A particle in a polyomino of 14 squares

· · A B C ·
D E F G H I
J K L M N ·

A to N are unit squares. Bound the lowest eigenvalue λ of the continuum −∇² in the lettered region, with ψ = 0 on its walls. How much does λ rise when one square is removed?

Bounds, including those on each rise, are rounded outwards (lower ones down, upper ones up). Gaps and rises come from the printed bounds.

Enlarging the region lowers λ, so the enclosing 6×3 box gives λ ≥ π²(1/36 + 1/9) ≥ 1.370. Rounding it into a disc of the same area 14 also lowers it (Faber–Krahn), so λ ≥ 2.4048²π/14 ≥ 1.297. Along a wall-to-wall chord of length ℓ, the kinetic energy is at least π²/ℓ² per unit probability. Summed over the axis-parallel chords through a point, 1/ℓ² is 1/36 + 1/9 = 5/36 in F, G and H; 1/25 + 1/9 = 34/225 in L, M and N; 1/9 + 1/9 = 2/9 in A, B and C; 1/36 + 1/4 = 5/18 in D and E; 1/25 + 1/4 = 29/100 in J and K; 1/36 + 1 = 37/36 in I. So λ ≥ 5π²/36 ≥ 1.370.

The inscribed 3×3 rectangle ABCFGHLMN gives λ ≤ 2π²/9 ≤ 2.194. A better trial state mixes the normalized ground states of two rectangles, each extended by zero: u₁ on ABCFGHLMN (3×3, level 2.194) and u₂ on DEFGHJKLMN (5×2, level 2.863). Where they overlap, (∫uᵢuⱼ, ∫∇uᵢ·∇uⱼ) is (0.593, 0.886) for u₁u₂. These are rounded to the safe side, and ψ = 5u₁ + 2u₂ has ∫ψ² ≥ 40.86 and ∫|∇ψ|² ≤ 84.022, so λ ≤ 2.057.

Hersch's method gives each shared edge its own number p, and adds p∫ψ² over that edge to the energy on one side and −p∫ψ² on the other, which changes nothing in total. Each square then separates into intervals with these Robin coefficients at their ends (∞ at walls), and λ is at least the lowest square's level. The table gives each interval's two coefficients and its ground state, with rounded constants and coordinates measured within the square, and adds up the exact levels, each rounded down.

square | x ends: ground state | y ends: ground state | level ≥
A | (∞, −0.26): sin(1.39x) | (−1.04, ∞): sinh(0.348(1−y)) | 1.918 − 0.121 = 1.797
B | (0.26, 0.53): cos(0.852x − 0.30) | (−0.62, ∞): sin(1.03(1−y)) | 0.726 + 1.057 = 1.783
C | (−0.53, ∞): sin(1.13(1−x)) | (−0.82, ∞): sin(0.722(1−y)) | 1.284 + 0.520 = 1.804
D | (∞, −1.18): sinh(0.748x) | (−0.06, ∞): sin(1.53(1−y)) | −0.560 + 2.345 = 1.785
E | (1.18, −1.11): sinh(1.10x + 1.7) | (0.29, ∞): sin(1.74(1−y)) | −1.214 + 3.014 = 1.800
F | (1.11, −0.21): sin(0.713x + 0.57) | (0.46, 1.04): cos(1.13y − 0.39) | 0.508 + 1.277 = 1.785
G | (0.21, 0.57): cos(0.841x − 0.24) | (0.57, 0.62): cos(1.04y − 0.50) | 0.706 + 1.080 = 1.786
H | (−0.57, 2.86): sin(0.608(1−x) + 0.21) | (0.81, 0.82): cos(1.20y − 0.60) | 0.370 + 1.430 = 1.800
I | (−2.86, ∞): sinh(2.84(1−x)) | (∞, ∞): sin(πy) | −8.069 + 9.869 = 1.800
J | (∞, −1.25): sinh(0.888x) | (∞, 0.06): sin(1.61y) | −0.789 + 2.585 = 1.796
K | (1.25, −0.59): sinh(0.252x + 0.20) | (∞, −0.29): sin(1.36y) | −0.064 + 1.851 = 1.787
L | (0.59, −0.13): cos(0.576x − 0.80) | (∞, −0.46): sin(1.21y) | 0.331 + 1.455 = 1.786
M | (0.13, 0.54): cos(0.775x − 0.17) | (∞, −0.57): sin(1.09y) | 0.600 + 1.184 = 1.784
N | (−0.54, ∞): sin(1.12(1−x)) | (∞, −0.81): sin(0.741y) | 1.259 + 0.548 = 1.807

Hence λ ≥ 1.783, set by B. Subdividing tightens this. Each row below uses the optimal p on its grid for the lower bound, and Rayleigh–Ritz with piecewise biquadratic functions for the upper one. Graded parts grow as 1:3:5:… from both ends.

parts per side | numbers p | functions | lower | upper | gap/upper | time
1 | 19 | 39 | 1.789 | 1.875 | 4.6% | 5 ms
2 equal | 94 | 189 | 1.817 | 1.865 | 2.6% | 10 ms
4 equal | 412 | 825 | 1.838 | 1.861 | 1.2% | 30 ms
8 equal | 1720 | 3441 | 1.8489 | 1.8588 | 0.53% | 0.1 s
8 graded | 1720 | 3441 | 1.8529 | 1.8580 | 0.27% | 0.1 s
16 graded | 7024 | 14049 | 1.8563 | 1.8578 | 0.081% | 0.9 s

The certificate's 1.783 closes 85% of the gap between the chords' 1.370 and the upper bound 1.8578.

Removing a square can only raise λ. The same method encloses the new level, here for seven of the squares, favouring the well-occupied ones, beside the (uncertified) probability that each held before. Rises are measured from [1.8563, 1.8578].

removed | probability | lower | upper | rise
C | 2.7% | 2.191 | 2.196 | 17% to 19%
E | 3.1% | 2.089 | 2.091 | 12% to 13%
F | 19% | 3.144 | 3.152 | 69% to 70%
G | 29% | 3.405 | 3.409 | 83% to 84%
H, which cuts off I | 9.8% | 2.483 | 2.488 | 33% to 35%
L | 8.0% | 2.556 | 2.563 | 37% to 39%
M | 10% | 2.924 | 2.935 | 57% to 59%